Ising model on the pyrochlore lattice, with J₁, J₃′ and J₄

The infinite pyrochlore lattice has sites (0,0,0), (1,1,0), (1,0,1), (0,1,1), repeated with periods (2,2,0), (2,0,2) and (0,2,2), with metric R² = x² + y² + z². Each site has a spin σ = ±1, and H = Σ J σᵢσⱼ, counting each pair once, with couplings labelled by symmetry class.

class | R² | example | pairs per site
1 | 2 | (0,0,0) to (1,1,0) | 3
3′ | 8 | (0,0,0) to (2,2,0), a site at its midpoint | 3
4 | 10 | (0,0,0) to (−3,1,0) | 6

Bound the ground-state energy per site, E₀, for (J₁, J₃′, J₄) = (2, 1, 2), (−3, −1, 1), (−4, 1, 1), (3, 2, −1), (8, 1, −3), (4, −2, −1), (8, 3, −6) and (4, 2, −1).

With spatial averages C = ⟨σᵢσⱼ⟩, the energy per site is E = 3J₁C₁ + 3J₃′C₃′ + 6J₄C₄. An inequality that holds in every state of a small cluster can be averaged over all the cluster's symmetry images. That makes it a linear constraint on these moments in any configuration, periodic or not. Below, a, b, c, … are the values on a cluster's sites, in order, and brackets give the classes of their pairs. Each step adds a constraint that the last optimum violates, and minimizes E again. The steps were picked from a wider search, with the final certificate known.

For (2, 1, 2), E = 6C₁ + 3C₃′ + 12C₄. Term by term, E ≥ −21 at the moments (C₁, C₃′, C₄) = (−1, −1, −1).
On the triangle a (0,0,0), b (−3,1,0), c (0,1,1) [ac in class 1; ab, bc in 4], ⟨(a+b+c)²⟩ = 3 + 2C₁ + 4C₄ ≥ 1, as the sum is odd, so L₁ = 1 + C₁ + 2C₄ ≥ 0. It was −2 at the last optimum; now linear programming gives E ≥ −9 at (−1, −1, 0).
On the straight row a (0,0,0), b (1,1,0), c (2,2,0) [ab, bc in 1; ac in 3′], (a+b+c)² ≥ 1 gives L₂ = 1 + 2C₁ + C₃′ ≥ 0. It was −2, but (0, −1, −1/2) still reaches −9.
On (3,−1,0), (0,0,0), (2,2,0) [bc in 3′; ab, ac in 4], (a+b+c)² ≥ 1 gives L₃ = 1 + C₃′ + 2C₄ ≥ 0. It was −1; now E ≥ −7 at (−1/3, −1/3, −1/3).
The certificate is E + 7 = 4L₁ + L₂ + 2L₃, in which no term is negative. From above, a search of periodic cells suggests σ = −1 only where 2x + y ≡ 0, 3 mod 4 (8-site cell). Per cell 16 of 24, 16 of 24 and 32 of 48 pairs are antiparallel, which matches the optimum, so E₀ = −7.
Relative to the ordering energy (a uniformly random configuration’s energy minus this one’s), 7, the gap went 200%, 29%, 29%, 0, and dropping one constraint reopens it to 114% (L₁), 29% (L₂) or 29% (L₃). For general couplings the multipliers are J₁ − 2J₃′ + 2J₄ on L₁, J₁ + J₃′ − J₄ on L₂ and 2J₃′ + J₄ − J₁ on L₃. Varying J₃′ alone, the proof holds for 0 ≤ J₃′ ≤ 3. Below 0 the structure is beaten by σ = −1 only where x ≡ 1 mod 2 (4-site cell), with moments (−1/3, 1, −1/3).

For (−3, −1, 1), E = −9C₁ − 3C₃′ + 6C₄. With L₁ to L₃, E ≥ −18 at (1, 1, −1).
On the tetrahedron a (2,−1,1), b (1,0,1), c (0,0,0), d (−1,−1,0) [ab, bc, cd in 1; da in 4], one of a = b, b = c, c = d, d ≠ a must fail. Their failure rates obey 3(1 − C₁)/2 + (1 + C₄)/2 ≥ 1, or L₄ = 2 − 3C₁ + C₄ ≥ 0. It was −2; now E ≥ −78/7 at (3/7, 1, −5/7).
On the tetrahedron a (1,1,0), b (0,0,0), c (2,0,2), d (2,−2,0) [ab in 1; bc, cd in 3′; da in 4], one of a = b, b = c, c = d, d ≠ a must fail. Their failure rates obey (1 − C₁)/2 + 2(1 − C₃′)/2 + (1 + C₄)/2 ≥ 1, or L₅ = 2 − C₁ − 2C₃′ + C₄ ≥ 0. It was −8/7; now E ≥ −66/7 at (3/7, 3/7, −5/7).
On the tetrahedron a (0,1,1), b (0,0,0), c (3,−1,0), d (3,2,1) [ab in 1; bc, cd, da in 4], one of a = b, b ≠ c, c ≠ d, d ≠ a must fail. Their failure rates obey (1 − C₁)/2 + 3(1 + C₄)/2 ≥ 1, or L₆ = 2 − C₁ + 3C₄ ≥ 0. It was −4/7; now E ≥ −9 at (1/2, 1/2, −1/2).
The certificate is E + 9 = (9/4)L₄ + (3/2)L₅ + (3/4)L₆. Take σ = −1 only where x + y − z ≡ 0 mod 8 (8-site cell). Per cell 6 of 24, 6 of 24 and 36 of 48 pairs are antiparallel, which matches the optimum, so E₀ = −9.
Relative to the ordering energy, 9, the gap went 100%, 24%, 4.8%, 0, and dropping one constraint reopens it to 33% (L₄), 17% (L₅) or 4.8% (L₆). As C₁ = 1/2 − (3/8)L₄ + (1/8)L₆, any configuration within ε of E₀ has 1/2 − (1/6)ε ≤ C₁ ≤ 1/2 + (1/6)ε.

For (−4, 1, 1), E = −12C₁ + 3C₃′ + 6C₄. With L₁ to L₆, E ≥ −11 at (2/3, −1, 0).
On the sites of L₂, (a−b+c)² ≥ 1 gives L₇ = 1 − 2C₁ + C₃′ ≥ 0. It was −4/3; now E ≥ −9 at (1/2, 0, −1/2).
The certificate is E + 9 = (3/2)L₃ + 3L₄ + (3/2)L₇. Take σ = −1 only where x + y − z ≡ 0, 6 mod 8 (8-site cell). Per cell 6 of 24, 12 of 24 and 36 of 48 pairs are antiparallel, which matches the optimum, so E₀ = −9.
Relative to the ordering energy, 9, the gap went 22%, 0, and dropping one constraint reopens it to 9.5% (L₄) or 22% (L₇). Dropping just L₃ costs nothing. For general couplings the multipliers are (3J₁ + 6J₃′ + 18J₄)/8 on L₃, (6J₄ − 3J₁ − 6J₃′)/4 on L₄ and (18J₃′ − 3J₁ − 18J₄)/8 on L₇. Varying J₃′ alone, the proof holds for 1/3 ≤ J₃′ ≤ 3.

For (3, 2, −1), E = 9C₁ + 6C₃′ − 6C₄. With L₁ to L₇, E ≥ −12 at (0, −1, 1).
On the sites of L₃, (b+c−a)² ≥ 1 gives L₈ = 1 + C₃′ − 2C₄ ≥ 0. It was −2; now E ≥ −9 at (−1, 1, 1).
On the sites of L₁, (a−b+c)² ≥ 1 gives L₉ = 1 + C₁ − 2C₄ ≥ 0. It was −2; now E ≥ −7 at (−1/3, −1/3, 1/3).
On a (3,−1,0), b (0,0,0), c (1,1,0), d (2,2,0), e (1,0,1), f (2,0,2) [bc, be, cd, ce, ef in 1; ae, af, cf, de in a further class 2, with R² = 6; ac, df in a further class 3, with R² = 8; bd, bf in 3′; ab, ad in 4], ⟨(2b+c+d+e+f−a)²⟩ = 9 + 14C₁ + 8C₃′ − 6C₄ ≥ 1, so L₁₀ = 4 + 7C₁ + 4C₃′ − 3C₄ ≥ 0. It was −2/3; now E ≥ −117/19 at (−5/19, −5/19, 7/19).
On a (1,2,−1), b (3,−1,0), c (0,0,0), d (1,1,0), e (2,2,0), f (2,−1,1), g (1,0,1), k (0,1,1), l (3,2,1), add these lines, whose means follow the arrows:
  2(ae + el) + ad + bf + cd + cg + de + dg − ck → 9C₁
  2(al + ce) + ag + fk → 6C₃′
  −(ef + fl + kl) − 2(bc + be + bl) → −9C₄
  2ac + dl + eg − (ak + bg + cf + ek) → 0, in class 2
  gl − bd → 0, in class 3
  2cl + bk − af − 2ab → 0, in a further class 5, with R² = 14
Over 2⁹ states the least sum is −6, so L₁₁ = 2 + 3C₁ + 2C₃′ − 3C₄ ≥ 0. It was −8/19; now E ≥ −6 at (0, −1, 0).
The certificate is E + 6 = (3/2)L₂ + 2L₁₁ + (1/2)(1 + C₃′). Take σ = −1 only at (0,0,0), (−2,2,0), (3,3,0), (1,0,1), (0,1,1), (3,2,1), (2,3,1), (0,−2,2), (1,−1,2), (−2,0,2), (−1,1,2), (0,−1,3), (−1,0,3), (2,1,3), (1,2,3), (1,1,4), with periods (4,4,0), (4,0,4), (0,4,4) (32-site cell). Per cell 48 of 96, 96 of 96 and 96 of 192 pairs are antiparallel, which matches the optimum, so E₀ = −6.
Relative to the ordering energy, 6, the gap went 100%, 50%, 17%, 2.6%, 0, and dropping one constraint reopens it to 2.6% (L₁₁). Dropping just L₂ costs nothing. The simpler choice of σ = −1 only at (0,0,0), (1,1,0), (2,0,2), (3,1,2), (1,2,3), (0,3,3), (1,0,5), (0,1,5), with periods (4,0,0), (0,4,0), (2,2,4) (16-site cell) has moments (−1/3, −1/3, 0), so the certificate's nonzero terms are L₁₁ = 1/3 and 1 + C₃′ = 2/3, and it lies 2·(1/3) + (1/2)·(2/3) = 1 above the lower bound.

For (8, 1, −3), E = 24C₁ + 3C₃′ − 18C₄. With L₁ to L₁₁, E ≥ −21 at (−1, 1, 0).
On (0,0,0), (1,1,0), (1,0,1) [all pairs in class 1], (a+b+c)² ≥ 1 gives L₁₂ = 1 + 3C₁ ≥ 0. It was −2; now E ≥ −14 at (−1/3, 0, 1/3).
On the sites of L₁₁, add:
  3(bf + el) + ae + cd + cg + ck + dg + dk + fg + gk → 14C₁
  2fk + al + ce → 4C₃′
  −(bc + kl) − 3(be + bl + ef + fl) → −14C₄
  df − ek → 0, in class 2
  bk + cl − (ab + af) → 0, in class 5
Over 2⁹ states the least sum is −8, so L₁₃ = 4 + 7C₁ + 2C₃′ − 7C₄ ≥ 0. It was −2/3; now E ≥ −13 at (−1/3, 1/3, 1/3).
The certificate is E + 13 = (15/4)L₉ + (13/4)L₁₂ + (3/2)L₁₃. Take σ = −1 only at (0,0,0), (1,5,0), (1,0,1), (3,2,1), (2,3,1), (0,5,1), (0,2,2), (1,3,2), with periods (2,0,2), (2,4,−2), (−2,4,2) (16-site cell). Per cell 32 of 48, 16 of 48 and 32 of 96 pairs are antiparallel, which matches the optimum, so E₀ = −13.
Relative to the ordering energy, 13, the gap went 62%, 7.7%, 0, and dropping one constraint reopens it to 11% (L₉), 37% (L₁₂) or 7.7% (L₁₃). The simpler choice of σ = −1 only where 2x + y ≡ 0, 3 mod 4 (8-site cell) has moments (−1/3, −1/3, −1/3), so the certificate's nonzero terms are L₉ = 4/3 and L₁₃ = 10/3, and it lies (15/4)·(4/3) + (3/2)·(10/3) = 10 above the lower bound.

For (4, −2, −1), E = 12C₁ − 6C₃′ − 6C₄. With L₁ to L₁₃, E ≥ −12 at (−1/3, 1, 1/3).
On the tetrahedron a (1,0,1), b (−1,2,1), c (2,2,0), d (0,0,0) [da in 1; ab, cd in 3′; bc in 4], one of a = b, b = c, c = d, d ≠ a must fail. Their failure rates obey 2(1 − C₃′)/2 + (1 − C₄)/2 + (1 + C₁)/2 ≥ 1, or L₁₄ = 2 + C₁ − 2C₃′ − C₄ ≥ 0. It was −2/3; now E ≥ −10 at (−1/3, 2/3, 1/3).
On a (0,0,0), b (1,1,0), c (2,2,0), d (1,0,1), e (0,1,1), f (3,2,1), g (2,3,1), k (2,0,2), l (3,1,2), m (0,2,2), o (1,3,2), p (2,1,3), r (1,2,3), add:
  2(bc + bd + be + cf + cg + de + dk + em + fg + fl + go + kl + kp + lp + mo + mr + or + pr) → 36C₁
  −8(ac + ak + am) → −24C₃′
  −2(bp + br + cp + cr + dg + do + ef + el + fm + gk + ko + lm) → −24C₄
  3(ck + cm + km) − (bl + bo + df + dr + eg + ep + fr + gp + lo) → 0, in class 3
Over 2¹³ states the least sum is −28, so L₁₅ = 7 + 9C₁ − 6C₃′ − 6C₄ ≥ 0. It was −2; now E ≥ −8 at (−1/3, 1, −1/3).
The certificate is E + 8 = L₁₂ + L₁₅. Take σ = −1 only where x ≡ 1 mod 2 (4-site cell). Per cell 8 of 12, 0 of 12 and 16 of 24 pairs are antiparallel, which matches the optimum, so E₀ = −8.
Relative to the ordering energy, 8, the gap went 50%, 25%, 0, and dropping one constraint reopens it to 13% (L₁₂) or 25% (L₁₅). For general couplings the multipliers are J₁ + 3J₄ on L₁₂, −J₄ on L₁₅ and 6J₄ − 3J₃′ on (1 − C₃′). Varying J₄ alone, the proof holds for −1 ≤ J₄ ≤ 0. Below −1 the structure is beaten by σ = −1 only at (0,0,0), (1,5,0), (1,0,1), (3,2,1), (2,3,1), (0,5,1), (0,2,2), (1,3,2), with periods (2,0,2), (2,4,−2), (−2,4,2) (16-site cell), with moments (−1/3, 1/3, 1/3).

For (8, 3, −6), E = 24C₁ + 9C₃′ − 36C₄. With L₁ to L₁₅, E ≥ −213/11 at (−1/11, −1/11, 5/11).
On a (3,−1,0), b (0,0,0), c (2,2,0), d (2,−1,1), e (0,1,1), f (3,2,1), g (1,−1,2), k (3,1,2), l (0,2,2), add:
  7(ad + cf + el + fk) + 5(be + dg) → 38C₁
  6de + 5(bc + gk) + ag + bl → 18C₃′
  −5(ab + gl) − 7(ac + af + cd + ek + fl + kl) − 12(df + ef) → −76C₄
  4bg − (bd + ce + dk + eg) → 0, in class 2
  ae + dl − (bk + cg) → 0, in class 5
Over 2⁹ states the least sum is −36, so L₁₆ = 18 + 19C₁ + 9C₃′ − 38C₄ ≥ 0. It was −20/11; now E ≥ −383/21 at (−13/63, 1/9, 25/63).
On a cluster of 13 sites, optimized weights (not listed), checked on all 2¹³ states, give L₁₇ = 17 + 27C₁ + 10C₃′ − 34C₄ ≥ 0. It was −20/21; now E ≥ −53/3 at (−1/9, 1/9, 4/9).
The certificate is E + 53/3 = (22/15)L₉ + (1/3)L₁₆ + (3/5)L₁₇. Take σ = −1 only at (0,−2,−2), (2,0,−2), (1,3,−2), (0,0,0), (1,1,0), (−2,2,0), (2,2,0), (−1,3,0), (3,3,0), (0,4,0), (1,5,0), (2,−1,1), (0,1,1), (3,2,1), (1,4,1), (1,−2,3), (0,−1,3), (−1,0,3), (3,0,3), (−2,1,3), (2,1,3), (1,2,3), (0,3,3), (1,1,4), with periods (4,4,0), (4,−4,0), (2,0,6) (48-site cell). Per cell 80 of 144, 64 of 144 and 80 of 288 pairs are antiparallel, which matches the optimum, so E₀ = −53/3.
Relative to the ordering energy, 53/3, the gap went 9.6%, 3.2%, 0, and dropping one constraint reopens it to 1.2% (L₉), 1.9% (L₁₆) or 3.2% (L₁₇). The simpler choice of σ = −1 only at (0,0,0), (1,5,0), (1,0,1), (3,2,1), (2,3,1), (0,5,1), (0,2,2), (1,3,2), with periods (2,0,2), (2,4,−2), (−2,4,2) (16-site cell) has moments (−1/3, 1/3, 1/3), so the certificate's nonzero term is L₁₆ = 2, and it lies (1/3)·2 = 2/3 above the lower bound.

For (4, 2, −1), E = 12C₁ + 6C₃′ − 6C₄. With L₁ to L₁₇, E ≥ −20/3 at (−1/3, −1/3, 1/9).
On a cluster of 15 sites, optimized weights (not listed), checked on all 2¹⁵ states, give L₁₈ = 1 + 2C₁ + C₃′ − C₄ ≥ 0. It was −1/9; now E ≥ −6 at (−1/3, −1/3, 0).
The certificate is E + 6 = 6L₁₈. Take σ = −1 only at (0,0,0), (1,1,0), (2,0,2), (3,1,2), (1,2,3), (0,3,3), (1,0,5), (0,1,5), with periods (4,0,0), (0,4,0), (2,2,4) (16-site cell). Per cell 32 of 48, 32 of 48 and 48 of 96 pairs are antiparallel, which matches the optimum, so E₀ = −6.
Relative to the ordering energy, 6, the gap went 11%, 0, and dropping one constraint reopens it to 11% (L₁₈). For general couplings the multipliers are 3J₃′ + 6J₄ on L₂, J₁ − 2J₃′ on L₁₂ and −6J₄ on L₁₈. Varying J₄ alone, the proof holds for −1 ≤ J₄ ≤ 0. Above 0 the structure is beaten by σ = −1 only where 2x + y ≡ 0, 3 mod 4 (8-site cell), with moments (−1/3, −1/3, −1/3).

The searches whose results were kept took 3 s.